A sum of squares for a multi-spin Ising model in a transverse field on an infinite decorated chain of three sites per cell

Each site has a spin ½ with Pauli matrices X, Y, Z, and a string is a product of these. H is the sum of h over all shifts of the site numbers by multiples of 3. Enclose the ground-state energy per cell, e₀, for
  (a) h = −2Z₁Z₂Z₄Z₆ − 2Z₁Z₃Z₅ − 4Z₁Z₄Z₅ − 4X₁ − X₂ − 4X₃
  (b) h = Z₁Z₂Z₄Z₆ + Z₁Z₃Z₅ + Z₁Z₄Z₅ − 4X₁ − 4X₂ − 2X₃

Bounds are rounded outwards (lower ones down, upper ones up). Unless stated otherwise, percentages come from the rounded numbers as printed.

(a) Giving each term its own lowest eigenvalue, e₀ ≥ −17. The aim is to write the energy as a constant plus squares A†A, whose means cannot be negative. H is unchanged by shifts. Average the ground state over them, and write ≃ between operators that then have equal means. In A†A, two strings with real coefficients leave a cross term only if they commute, and a relative factor i reverses that. Take
  A₁ = 10 − 6Z₁Z₃Z₅ − 6X₃ + 2iY₁Z₃Z₅ + iZ₁Z₃Y₅
    A₁†A₁ = 177 − 120Z₁Z₃Z₅ − 120X₃ − 24X₁ − 12X₅ − 24Y₁Y₃Z₅ − 12Z₁Y₃Y₅ + 4X₁X₅ ≃ 177 − 120Z₁Z₃Z₅ − 120X₃ − 24X₁ − 12X₂ − 24Y₁Y₃Z₅ − 12Z₁Y₃Y₅ + 4X₁X₅
  A₂ = 6 − 2Z₁Z₂Z₄Z₆ − 5X₆ + iZ₁Z₄Y₅ − 2Z₂Z₅Z₆
    A₂†A₂ = 70 − 24Z₁Z₂Z₄Z₆ − 60X₆ − 24Z₂Z₅Z₆ + 8Z₁Z₄Z₅ − 4Z₁Z₂Z₄X₅Z₆ ≃ 70 − 24Z₁Z₂Z₄Z₆ − 60X₃ − 24Z₂Z₅Z₆ + 8Z₁Z₄Z₅ − 4Z₁Z₂Z₄X₅Z₆
  A₃ = 9 − 2Z₁Z₂Z₄Z₆ − 6Z₁Z₄Z₅ − 3X₁ − 3X₄ − X₅ − 2iZ₁Y₃Z₅
    A₃†A₃ = 144 − 36Z₁Z₂Z₄Z₆ − 108Z₁Z₄Z₅ − 54X₁ − 54X₄ − 18X₅ + 24Z₂Z₅Z₆ + 4Z₁Z₂Z₄X₅Z₆ + 18X₁X₄ + 6X₁X₅ + 12Y₁Y₃Z₅ + 6X₄X₅ + 4Z₁Y₃Y₅ ≃ 144 − 36Z₁Z₂Z₄Z₆ − 108Z₁Z₄Z₅ − 108X₁ − 18X₂ + 24Z₂Z₅Z₆ + 4Z₁Z₂Z₄X₅Z₆ + 18X₁X₄ + 6X₁X₅ + 12Y₁Y₃Z₅ + 6X₁X₂ + 4Z₁Y₃Y₅
  A₄ = 3X₄ − 2X₇ + 2iZ₁Y₄Z₅
    A₄†A₄ = 17 − 12X₄X₇ − 12Z₁Z₄Z₅ ≃ 17 − 12X₁X₄ − 12Z₁Z₄Z₅
Let W = A₁†A₁ + 2A₂†A₂ + 2A₃†A₃ + 3A₄†A₄, and compare it with the energy term by term:
operator | coefficient in W | in 60h
Z₁Z₂Z₄Z₆ | 2·(−24) + 2·(−36) = −120 | −120
Z₁Z₃Z₅ | −120 | −120
Z₁Z₄Z₅ | 2·8 + 2·(−108) + 3·(−12) = −236 | −240
X₁ | −24 + 2·(−108) = −240 | −240
X₂ | −12 + 2·(−18) = −48 | −60
X₃ | −120 + 2·(−60) = −240 | −240
Y₁Y₃Z₅ | −24 + 2·12 = 0 | 0
Z₁Y₃Y₅ | −12 + 2·4 = −4 | 0
X₁X₅ | 4 + 2·6 = 16 | 0
Z₂Z₅Z₆ | 2·(−24) + 2·24 = 0 | 0
Z₁Z₂Z₄X₅Z₆ | 2·(−4) + 2·4 = 0 | 0
X₁X₄ | 2·18 + 3·(−12) = 0 | 0
X₁X₂ | 2·6 = 12 | 0
1 | 177 + 2·70 + 2·144 + 3·17 = 656 | 0
So 60h ≃ W − 656 − 4Z₁Z₄Z₅ − 12X₂ + 4Z₁Y₃Y₅ − 16X₁X₅ − 12X₁X₂. As ⟨W⟩ ≥ 0 and no string's mean exceeds 1 in size, e₀ ≥ (−656 − 4 − 12 − 4 − 16 − 12)/60 = −176/15 ≥ −11.7334.

For an upper bound, take these blocks side by side (unnormalized, with Z = 1 on ↑), repeated every six sites:
  5|↑↑⟩ + |↓↑⟩ on sites 1 and 5, with ⟨X₁⟩ = 5/13, ⟨Z₁⟩ = ⟨Z₁Z₅⟩ = 12/13, ⟨X₅⟩ = 0, ⟨Z₅⟩ = 1
  2|↑⟩ + |↓⟩ on site 3, with ⟨X₃⟩ = 4/5, ⟨Z₃⟩ = 3/5
  5|↑↑⟩ + |↓↑⟩ on sites 4 and 8, with ⟨X₄⟩ = 5/13, ⟨Z₄⟩ = ⟨Z₄Z₈⟩ = 12/13, ⟨X₈⟩ = 0, ⟨Z₈⟩ = 1
  2|↑⟩ + |↓⟩ on site 6, with ⟨X₆⟩ = 4/5, ⟨Z₆⟩ = 3/5
A term's mean is the product of its parts' means in the blocks. The terms of h and of its shift by 3 give e₀ ≤ [−2·(12/13)·(12/13)·(3/5) − 2·(12/13)·(3/5) − 4·(12/13)·(12/13) − 4·(5/13) − 4·(4/5) − 2·(12/13)·(12/13)·(3/5) − 2·(12/13)·(3/5) − 4·(12/13)·(12/13) − 4·(5/13) − 4·(4/5)]/2 = −668/65 ≤ −10.2769.

Hence −11.7334 ≤ e₀ ≤ −10.2769, a gap of 14% of the trial energy's depth below the spectrum's mean (at 0). A ring of 12 sites gives −10.541 (uncertified). Of the unrounded lower bound's slack in that ring, in shares rounded to add up, the squares in turn hold 10%, 10%, 23%, 16%, and the leftover terms 41%.

(b) Term by term, e₀ ≥ −13. Average as before. Take
  A₁ = 10 − 10X₃ − Z₃Z₄ − Z₂Z₃Z₄Z₅Z₆
    A₁² = 202 − 200X₃ − 20Z₃Z₄ − 20Z₂Z₃Z₄Z₅Z₆ + 2Z₂Z₅Z₆
  A₂ = 9 + Z₁Z₃Z₅ + 2Z₁Z₄Z₅ − 8X₅
    A₂² = 150 + 18Z₁Z₃Z₅ + 36Z₁Z₄Z₅ − 144X₅ + 4Z₃Z₄ ≃ 150 + 18Z₁Z₃Z₅ + 36Z₁Z₄Z₅ − 144X₂ + 4Z₃Z₄
  A₃ = 9 + 2Z₁Z₂Z₄Z₆ + Z₁Z₃Z₅ − 8X₁
    A₃² = 150 + 36Z₁Z₂Z₄Z₆ + 18Z₁Z₃Z₅ − 144X₁ + 4Z₂Z₃Z₄Z₅Z₆
Let W = A₁² + 5A₂² + 5A₃²:
operator | in W | in 180h
Z₁Z₂Z₄Z₆ | 5·36 = 180 | 180
Z₁Z₃Z₅ | 5·18 + 5·18 = 180 | 180
Z₁Z₄Z₅ | 5·36 = 180 | 180
X₁ | 5·(−144) = −720 | −720
X₂ | 5·(−144) = −720 | −720
X₃ | −200 | −360
Z₃Z₄ | −20 + 5·4 = 0 | 0
Z₂Z₃Z₄Z₅Z₆ | −20 + 5·4 = 0 | 0
Z₂Z₅Z₆ | 2 | 0
1 | 202 + 5·150 + 5·150 = 1702 | 0
So 180h ≃ W − 1702 − 160X₃ − 2Z₂Z₅Z₆. Thus e₀ ≥ (−1702 − 160 − 2)/180 = −466/45 ≥ −10.3556.

For an upper bound, take the state with X₁ = X₂ = X₃ = 1, repeated every three sites. Only products of the fixed strings have nonzero means, so ⟨Z₁Z₂Z₄Z₆⟩ = ⟨Z₁Z₃Z₅⟩ = ⟨Z₁Z₄Z₅⟩ = 0. This gives ⟨h⟩ = −4 − 4 − 2 = −10.

Hence −10.3556 ≤ e₀ ≤ −10, a gap of 3.6% of the trial energy's depth below the spectrum's mean (at 0). A ring of 12 sites gives −10.129. The squares hold 7%, 35%, 50%, and the leftover terms 8%.